Positive kernels for the spin-1 chain with Ising couplings (3/4)^(r − 1) and short-range XX bonds

Each site n ∈ ℤ has a spin Sₙ of length 1 (ħ = 1), and

H = Σₙ Σᵣ J(r) SᶻₙSᶻₙ₊ᵣ + Σₙ [SˣₙSˣₙ₊₁ + SʸₙSʸₙ₊₁],

with J(r) = (3/4)^(r − 1) for every r ≥ 1. Bound the ground-state energy per site, e, with no cut-off on the range.

Bounds are rounded outwards (lower ones down, upper ones up), and each term of a lower bound is rounded down. Gaps and percentages come from the printed numbers.

For a block of ℓ adjacent spins with total spin T, let Q(ℓ) = (Tᶻ)² ≥ 0. Summed over positions, it holds each pair at distance r < ℓ with weight 2(ℓ − r), and each (Sᶻₙ)² with weight ℓ. Since J = 1, 3/4, 9/16, 27/64, 81/256, 243/1024, … is convex, the numbers a(ℓ) = [J(ℓ − 1) − 2J(ℓ) + J(ℓ + 1)]/2 are positive: a(4) = 9/512, a(5) = 27/2048, a(6) = 81/8192, a(7) ≈ 0.00742, …. Per site, the sum of a(ℓ)Q(ℓ) over ℓ ≥ 4 is ½G(0) (Sᶻₙ)² + Σᵣ G(r) SᶻₙSᶻₙ₊ᵣ, where G equals J for r ≥ 3 and continues inwards along a straight line, G(2) = 45/64, G(1) = 27/32 and G(0) = 63/64. G is called a positive kernel because this operator is nonnegative.

Taking that operator out of H leaves J − G = 5/32 at r = 1 and 3/64 at r = 2, the short-range terms, and the self-energy −(63/128) (Sᶻₙ)². This is the sum of the translates of

K = (5/64) (Sᶻ₁Sᶻ₂ + Sᶻ₂Sᶻ₃) + (3/64) Sᶻ₁Sᶻ₃ + (1/2) (Sˣ₁Sˣ₂ + Sʸ₁Sʸ₂ + Sˣ₂Sˣ₃ + Sʸ₂Sʸ₃) − (21/128) [(Sᶻ₁)² + (Sᶻ₂)² + (Sᶻ₃)²],

and so at least K's lowest level per site. The sectors of K begin at −1.5095 for total Sᶻ = 0 (7 states), −1.436 for ±1 (6), −0.973 for ±2 (3) and −37/128 ≈ −0.289 for ±3 (1). The lowest is a root of 256λ³ + 200λ² − 345λ − 96. So e ≥ −1.5095.

A matrix-product state of bond dimension 24, with blocks of over 49 spins bounded piecewise by Cauchy–Schwarz, gives e ≤ −1.354. It has ⟨Q(4)⟩ = 0.65, ⟨Q(5)⟩ = 0.67, ⟨Q(6)⟩ = 0.67, ⟨Q(7)⟩ = 0.68 and ⟨Q(12)⟩ = 0.70. Its Σ a(ℓ)⟨Q(ℓ)⟩ over 4 ≤ ℓ ≤ 49 is 0.0475, which is 31% of the gap from −1.354 down to −1.5095.

Using only blocks with ℓ ≥ 6 gives G(0), …, G(4) ≈ 0.7119, 0.6328, 0.5537, 0.4746, 0.3955, so J − G ≈ 0.3672, 0.1963, 0.0879, 0.0264. Sharing each remaining term unevenly among its copies on five spins gives

K = −0.04 Sᶻ₁Sᶻ₂ + 0.2236 Sᶻ₂Sᶻ₃ + 0.2236 Sᶻ₃Sᶻ₄ − 0.04 Sᶻ₄Sᶻ₅ − 0.02 Sᶻ₁Sᶻ₃ + 0.2363 Sᶻ₂Sᶻ₄ − 0.02 Sᶻ₃Sᶻ₅ + 0.04395 Sᶻ₁Sᶻ₄ + 0.04395 Sᶻ₂Sᶻ₅ + 0.0264 Sᶻ₁Sᶻ₅ + 0.28 (Sˣ₁Sˣ₂ + Sʸ₁Sʸ₂) + 0.22 (Sˣ₂Sˣ₃ + Sʸ₂Sʸ₃) + 0.22 (Sˣ₃Sˣ₄ + Sʸ₃Sʸ₄) + 0.28 (Sˣ₄Sˣ₅ + Sʸ₄Sʸ₅) − 0.14 (Sᶻ₁)² − 0.04 (Sᶻ₂)² + 0.004 (Sᶻ₃)² − 0.04 (Sᶻ₄)² − 0.14 (Sᶻ₅)².

The lowest sectors of K begin at −1.43231 for total Sᶻ = 0, −1.406 for ±1, −1.279 for ±2 and −0.991 for ±3. So e ≥ −1.4324 − 0.0002 (rounding of the couplings) = −1.4326.

Below, couplings that fit in a cluster are bounded by minimizing over density matrices with equal left and right marginals. The longer ones are each set to their least value, −J(r), or absorbed in a kernel that equals J at those distances. It is the straight line, or an optimized one that may hold any squares of weighted sums of 25 adjacent spins. A gap is the distance to −1.354 as a fraction of |e| ≈ 1.354.

spins | ΣJ beyond the cluster | bond by bond | gap | straight line | gap | optimized | gap | its time
3 | 2.3 | −3.904 | 188% | −1.506 | 11% | −1.479 | 9.2% | 0.08 s
4 | 1.7 | −3.277 | 142% | −1.468 | 8.4% | −1.443 | 6.6% | 0.1 s
5 | 1.3 | −2.786 | 106% | −1.432 | 5.8% | −1.412 | 4.3% | 0.4 s

Altogether −1.412 ≤ e ≤ −1.354. The lower bound comes from the table's optimized entry for five spins, by a separate certificate that is not printed. On five spins the optimized kernel leaves a gap of 0.058, 25 times smaller than the 1.432 from bounding far bonds one by one. The kernels there, and the uncertified means of SᶻₙSᶻₙ₊ᵣ, are:

r | J | straight-line G | optimized G | mean with the optimized G | in the trial state
0 | – | 0.71 | 0.72 | – | –
1 | 1.0 | 0.63 | 0.69 | −0.254 | −0.264
2 | 0.75 | 0.55 | 0.62 | −0.018 | 0.010
3 | 0.56 | 0.47 | 0.52 | −0.018 | −0.019
4 | 0.42 | 0.40 | 0.42 | −0.254 | 0.0004